Magnetization steps of spins 1/2 on a pentagonal antiprism

All 10 sites have spin s = 1/2. H = Σ J Sᵢ·Sⱼ over 20 bonds:
J = 1 on the path 1–2–…–10, 1–5, 1–6, 1–7, 2–7, 2–8, 3–8, 3–9, 4–9, 4–10, 5–10, 6–10
Bound the lowest energy E(S) of each total spin. With M the total Sᶻ, which M are provably the ground state's in H − hM?

Bounds on E(S) are rounded outwards (lower ones down, upper ones up), and the largest ε is rounded up. Gaps, steps and percentages come from the printed numbers.

The polarized state has E(5) = 20×0.25 = 5. A magnon Σ uᵢS⁻ᵢ lowers this by ε if εuᵢ = Σⱼ J sⱼ(uᵢ − uⱼ). Here Σⱼ J sⱼ is 2 on every site, which leads to ε(ε − 2)(ε − 5/2)⁴(ε² − 4ε + 11/4)² = 0. The largest ε is the top root of ε² − 4ε + 11/4, just under 3.1181 (2-fold). Magnons are bosons whose hard cores and SᶻSᶻ repulsion (J > 0) only raise the energy, so E(5 − k) ≥ 5 − 3.1181k, and ε is the saturation field.

For S = 2, split H − 3.25M into solvable pieces and their symmetry images, whose minima add up to a lower bound. S(A) sums the spins on the sites A, and a ⊗ b → c gives the sizes of two spins and of their sum. M′ is a piece's own M:
  0.5 S₁·S₂ − 0.5M′ is least at 1/2 ⊗ 1/2 → 0: 0.5×(−0.75) − 0.5×0 = −0.375; likewise S₁·S₅, S₂·S₃, S₃·S₄, S₄·S₅, S₆·S₇, S₆·S₁₀, S₇·S₈, S₈·S₉ and S₉·S₁₀
  0.25 S(1,2,7)² − 0.75M′ is least at spin 1/2: 0.25×0.75 − 0.75×(1/2) = −0.1875 [10 images]
Bonds in several pieces get their full J: 2×0.5 = 1 on 1–2, 1–6 (and bonds equivalent by symmetry). The pieces' fields total 3×0.75 + 2×0.5 = 3.25 on every site. Subtract the squares' s(s+1) terms, 5.625. The sum is −10×0.375 − 10×0.1875 − 5.625 = −11.25, so at M = S, E(S) ≥ −11.25 + 3.25S.

A moment bound minimizes ⟨H⟩ requiring only ⟨O†O⟩ ≥ 0 for spin polynomials O of a given degree (at degree 3, scalars and vectors on connected sites), and that S² acts as S(S+1) in the moments used. From degree 2 it also uses two facts about a sector's lowest state: ⟨[H, Sᵢ·Sⱼ×Sₖ]⟩ = 0, and ⟨[O, [H, O]]⟩ ≥ 0 for O = Σ c Sᵢ·Sⱼ. At S = 2 the sizes are 5 (<0.1 s), 51 (<0.1 s) and 221 (0.1 s) moments. Certified bounds on E(S), with the pieces retuned for each S:
S | multiplets | magnons ≥ | pieces ≥ | degree 1 ≥ | degree 2 ≥ | degree 3 ≥ | trial ≤
4 | 9 | 1.881 | 1.750 | −2.150 | 1.817 | 1.881 | 1.882
3 | 35 | −1.237 | −1.500 | −4.644 | −1.007 | −0.884 | −0.833
2 | 75 | −4.355 | −4.750 | −6.515 | −3.127 | −3.034 | −2.896
1 | 90 | −7.473 | −6.250 | −7.762 | −4.505 | −4.391 | −4.286
0 | 42 | −10.591 | −6.250 | −8.386 | −5.078 | −5.011 | −5.010

Relative to the spectrum's width, about 5 + 5.01 = 10.01, the worst gaps to the trial energies are 56% for magnons (at S = 0), 20% for pieces (at S = 1), 40% for degree 1 (at S = 4), 2.3% for degree 2 (at S = 2) and 1.4% for degree 3 (at S = 2).

M = S is lowest wherever its trial energy − hS is below the lower bound − hS′ of every other spin S′. That proves these steps below saturation:
  M = 0 between h = 0 and −4.391 + 5.01 = 0.619
  M = 1 between h = −4.286 + 5.011 = 0.725 and −3.034 + 4.286 = 1.252
  M = 2 between h = −2.896 + 4.391 = 1.495 and −0.884 + 2.896 = 2.012
  M = 3 between h = −0.833 + 3.034 = 2.201 and 1.881 + 0.833 = 2.714
  M = 4 between h = 1.882 + 0.884 = 2.766 and 5 − 1.882 = 3.118
The widest of these, at M = 0, spans 20% of the saturation field.